Rydberg blockade on a 15-site patch of the honeycomb lattice, at detuning Δ = 1

15 atoms sit on a triangular grid of spacing 1 (dots are empty):
 .   .   1   2   .
   3   4   .   5   6
 7   .   8   9   .
  10  11   .  12  13
 .   .  14  15   .
A radius of 1.3 blockades 17 pairs: 1–2, 1–4, 2–5, 3–4, 3–7, 4–8, 5–6, 5–9, 7–10, 8–9, 8–11, 9–12, 10–11, 11–14, 12–13, 12–15, 14–15. No such pair may be doubly excited. In units of half the Rabi frequency, H = −Σ σˣᵢ − Δk on the allowed configurations, where k counts excited atoms and Δ = 1. Bound the lowest energy E₀.

Bounds, including those on Hψ/ψ, ⟨k⟩ and the cliques' levels, are rounded outwards (lower ones down, upper ones up). Widths come from the printed bounds.

Keeping the blockade only inside the cliques {1,2}, {3,4}, {5,6}, {7}, {8,9}, {10,11}, {12,13}, {14,15} enlarges the space, which can only lower the energy. Each clique is then a superatom whose drive grows as √size, with lowest level −(1 + √(1 + 4×2))/2 = −2 and −(1 + √(1 + 4×1))/2 > −1.619, so E₀ ≥ −7×2 − 1.619 = −15.619.

Off-diagonal elements are ≤ 0, so E₀ ≥ min Hψ/ψ for any ψ > 0 (Barta). The N(k) configurations with k excitations leave at most F(k) atoms free to be excited. Take ψ = 1.04ᵏ. Then Hψ/ψ (last column) is lowest for an excited set that leaves the most free:
k | N | such a set | its free atoms | F | −k/1.04 − k − 1.04F ≥
0 | 1 | {} | {1…15} | 15 | −15.6
1 | 15 | {6} | {1,2,3,4,7…15} | 13 | −15.49
2 | 88 | {2,6} | {3,4,7…15} | 11 | −15.37
3 | 259 | {2,6,13} | {3,4,7…11,14,15} | 9 | −15.25
4 | 408 | {2,6,9,13} | {3,4,7,10,11,14,15} | 7 | −15.13
5 | 342 | {2,4,6,9,13} | {7,10,11,14,15} | 5 | −15.01
6 | 145 | {2,4,6,7,9,13} | {11,14,15} | 3 | −14.89
7 | 27 | {2,4,6,7,9,11,13} | {15} | 1 | −14.78
8 | 1 | {2,4,6,7,9,11,13,15} | {} | 0 | −15.7
So this ψ gives E₀ ≥ −15.70. From above, ψ = 1.1ᵏ weights the rows by N×1.21ᵏ ≈ 1, 18.2, 129, 459, 875, 887, 455, 103, 4.59. The unrounded weights give ⟨k⟩ ≥ 4.460, so E₀ ≤ −(1 + 2/1.1)⟨k⟩ ≤ −12.56.

Now let ψ be any function of k. Barta gives E₀ ≥ −15.02 if every ratio r(k) = ψ(k+1)/ψ(k) has F(k)r(k) ≤ 15.02 − k − k/r(k−1). Rounding each down:
  r(0) = 15.02/15 → 1.001
  r(1) = (15.02 − 1 − 1/1.001)/13 → 1.001
  r(2) = (15.02 − 2 − 2/1.001)/11 → 1.001
  r(3) = (15.02 − 3 − 3/1.001)/9 → 1.002
  r(4) = (15.02 − 4 − 4/1.002)/7 → 1.003
  r(5) = (15.02 − 5 − 5/1.003)/5 → 1.006
  r(6) = (15.02 − 6 − 6/1.006)/3 → 1.018
  r(7) = (15.02 − 7 − 7/1.018)/1 → 1.143
and finally 15.02 − 8 − 8/1.143 ≈ 0.021 ≥ 0. This is a tridiagonal eigenproblem with squared off-diagonals (k+1)F(k) = 15, 26, 33, 36, 35, 30, 21, 8. Rayleigh's upper bound replaces F(k) by its mean (k+1)N(k+1)/N(k), giving 15, 2²×88/15 ≈ 23.5, 3²×259/88 ≈ 26.5, 4²×408/259 ≈ 25.2, 5²×342/408 ≈ 21.0, 6²×145/342 ≈ 15.3, 7²×27/145 ≈ 9.12, 8²×1/27 ≈ 2.37.

Or each excited atom brings its own factor:
atoms | neighbours | factor | true occupation ≈
6, 13 | 6: {5} | 1.13 | 0.71
1, 14 | 1: {2,4} | 0.87 | 0.07
2, 15 | 2: {1,5} | 1.13 | 0.61
3, 10 | 3: {4,7} | 0.87 | 0.12
7 | 7: {3,10} | 1.13 | 0.49
4, 11 | 4: {1,3,8} | 1.13 | 0.50
5, 12 | 5: {2,6,9} | 0.87 | 0.01
8 | 8: {4,9,11} | 0.87 | 0.04
9 | 9: {5,8,12} | 1.13 | 0.65
Of the 1286 configurations, none is worse than the first of these three:
  none excited, all free: −7×0.87 − 8×1.13 ≥ −15.130
  {2,4,6,7,9,11,13,15} excited, none free: −8 − 8/1.13 ≥ −15.080
  {1,3,5,8,10,12,14} excited, none free: −7 − 7/0.87 ≥ −15.046
So E₀ ≥ −15.130, against −15.70 with one factor.

Barta's and Rayleigh's bounds, each optimized separately, with parameters counted after symmetry and widths relative to the 5.2077 that driving provably gains below −8:
  ψ(k), from the two tridiagonal eigenvalues (8 parameters): [−15.0155, −12.6150], 46%
  a factor per excited atom (9 parameters): [−15.0880, −13.1580], 37%
  × a function of k (16 parameters, 0.1 s): [−14.4791, −13.1626], 25%
  × a factor per free atom (24 parameters, 0.2 s): [−13.5860, −13.1949], 7.5%
  × pair factors at distance 2 in the blockade graph (34 parameters, 0.2 s): [−13.4658, −13.1961], 5.2%
  eigenvector (all 1286 configurations): [−13.2078, −13.2077]

Eigenvectors also give E₀ ≥ −11.9842 at Δ = 0.75 and −14.5882 at 1.25. By concavity in Δ, the ground state's ⟨k⟩ lies between 4(13.2077 − 11.9842) = 4.894 and 4(14.5882 − 13.2077) = 5.522.